Delsarte–Yudin and Cohn–Woo three-point bounds for 34 axes on ℝP⁴ with the Coulomb repulsion 1/r

N = 34 undirected axes in ℝ⁵ act as classical particles. Two at an angle θ have the distance r = sin θ. The energy E sums 1/r over all 561 pairs, and E₀ is its minimum.

Bounds are rounded outwards (lower ones down, upper ones up). The percentages that pairs and triples leave or close come from the printed bounds.

With t = cos²θ, a pair has f(t) = 1/(1 − t)^(1/2). The zonal polynomials of ℝP⁴ are P₁ = (5t − 1)/4, P₂ = (21t² − 14t + 1)/8, P₃ = (429t³ − 495t² + 135t − 5)/64, P₄ = (2431t⁴ − 4004t³ + 2002t² − 308t + 7)/128, … By the addition theorem, each structure factor S_k = 1 + (1/17) Σ_pairs P_k(t) is a sum of squares. For h = Σ c_k P_k,
E = 578 c₀ − 17 h(1) + Σ_pairs (f − h) + 17 Σ_(k≥1) c_k S_k,
so E₀ ≥ 578 c₀ − 17 h(1) if h ≤ f and c₁, c₂, … ≥ 0.

Where should h touch f? The uniform moments are ⟨t^j⟩ = 1/5, 3/35, 1/21, … If S₁ to S_m vanished, a particle's 33 partners would have Σ t^j = 34⟨t^j⟩ − 1 = 29/5, 67/35, 13/21, … up to j = m. Rule m, the Gauss or Radau quadrature for these sums, puts w partners at each root t of a polynomial. As f's derivatives are nonnegative, its Hermite interpolant there is an h ≤ f. Each has c_k ≥ 0, and proves E₀ ≥ 17 Σ w f. The last column is the rule's own 1 + Σ w P_(m+1)(t), which no real configuration can make negative. All entries are calculated from the unrounded t and w.
m | polynomial | t (w) | f(t) | lower bound | S_(m+1)
1 | 165t − 29 | 0.176 (33) | 1.101 | 617.92 | −2.3
2 | t(203t − 67) | 0 (15.43), 0.330 (17.57) | 1.000, 1.222 | 627.243 | 0.086
At m = 3, 399t² − 126t − 1 has a root outside (0, 1). Rule 2 has S₄ = 3.0, S₅ = −0.36, S₆ = 1.2, S₇ = 1.2, S₈ = 1.2. Imposing S_k ≥ 0 up to k = 14 gives 627.385.

For an explicit h of degree 2, round the nodes to 0, 0.3, 0.3 (doubled where h is tangent). Calculated unrounded and shown to 6 decimals, f's divided differences are
order 0: 1, 1.195229, 1.195229
order 1: 0.650762, 0.853735
order 2: 0.676576
h = 1 + 0.650762t + 0.676576t(t − 0.3)
= 1 + 0.447789t + 0.676576t²
= 1.14755 + 0.719072 P₁ + 0.257743 P₂.
Here f − h = t(t − 0.3)² f⁽³⁾(ξ)/6 ≥ 0, h(1) = 2.124365 and E₀ ≥ 627.16.

Could real particles follow rule 2? Call its shells A, B. The polynomials ℓ_a = Σ ℓ_ak P_k that are 1 on shell a and 0 on the others are 0.394 − 2.4239 P₁, 0.606 + 2.4239 P₁. Sums of their products would be uniform averages, so a pair in shell c, at t, would carry 34 Σ ℓ_ak ℓ_bk P_k(t)/n_k − ℓ_a(1)δ_bc − ℓ_b(1)δ_ac triangles with the other sides a and b, where n_k = 1, 14 counts harmonics. The table uses the unrounded t and ℓ.
ab on c | Gram determinant (best signs) | count
AA on A | 1 | 5.771
AB on A | 0.67 | 8.655
BB on A | 0.34 | 8.918
AA on B | 0.67 | 7.598
AB on B | 0.34 | 7.829
BB on B | 0.389 | 8.745
The counts aren't all integers.

For three distinct particles x, y, z let u = x·y, v = x·z, p = y·z − uv and q = (1 − u²)(1 − v²). The zonal polynomials of the azimuths about x become Q₀ = 1, Q₁ = p, Q₂ = (4p² − q)/3, Q₃ = 2p³ − pq, Q₄ = (16p⁴ − 12p²q + q²)/5, Q₅ = (16p⁵ − 16p³q + 3pq²)/3, … Averaged over triples, for i, j of the parity of k, M_k[i, j] = 32⟨u^i v^j Q_k⟩ + ⟨u^(i+j) (1 − u²)^k⟩ is positive semidefinite, by the same addition theorem, and the Gram determinant requires q ≥ p². A semidefinite program adds this up to total degree D, and interval arithmetic verifies its bound.
D | moments | nearest shells t (w) with w > 0.06, uncertified | lower bound | seconds
8 | 14 | 0.01 (16.2), 0.34 (16.8) | no gain | 0.3
12 | 33 | 0.01 (16.2), 0.34 (16.8) | no gain | 0.6
16 | 63 | 0.0002 (9.4), 0.03 (6.8), 0.17 (1.2), 0.35 (15.7) | 627.510 | 1.8
20 | 107 | 0.0008 (10.4), 0.02 (4), 0.08 (2.7), 0.34 (10.6), 0.36 (5.2) | 627.542 | 3.8
24 | 168 | 0.004 (13.7), 0.09 (3.7), 0.35 (15.6) | 627.548 | 35

The best of 1000 numerical descents has, numerically, 10 kinds of site, with t from 0 to 0.429. Its verified energy gives 627.548 ≤ E₀ ≤ 627.881. Random positions average 660.91, so the correlation energy (the amount that the upper bound saves) is 33.03. Pairs alone leave 1.5% of the correlation energy. Triples close 0% of that at D = 8, 0% at D = 12, 25.2% at D = 16, 31.7% at D = 20 and 32.9% at D = 24, leaving 1.0%.

At D = 16 the gain over pairs (uncertified) falls to 57% without q ≥ p², 40% without M₁, 69% without M₂, 58% without M₃ and 23% without M₄. It stays above 95% without any one of M₀ and M₅. These tests don't cover the other constraints. At D = 24, S₁ to S₆ are 0, 0, 0.26, 2.5, 0.19, 0.83 in the relaxed optimum (where 0 means under 10⁻⁴) and 0.00029, 0.0089, 0.38, 2.3, 0.37, 0.88 in the trial. On the trial, the certificate's slack comes from penalized triangles (40%), M₄ (23%), M₅ (10%), M₃ (8%), M₂ (8%) and smaller terms (11%). No pair's slack can exceed the gap, so interval bounds on it show that a ground state has every r ≥ 0.23.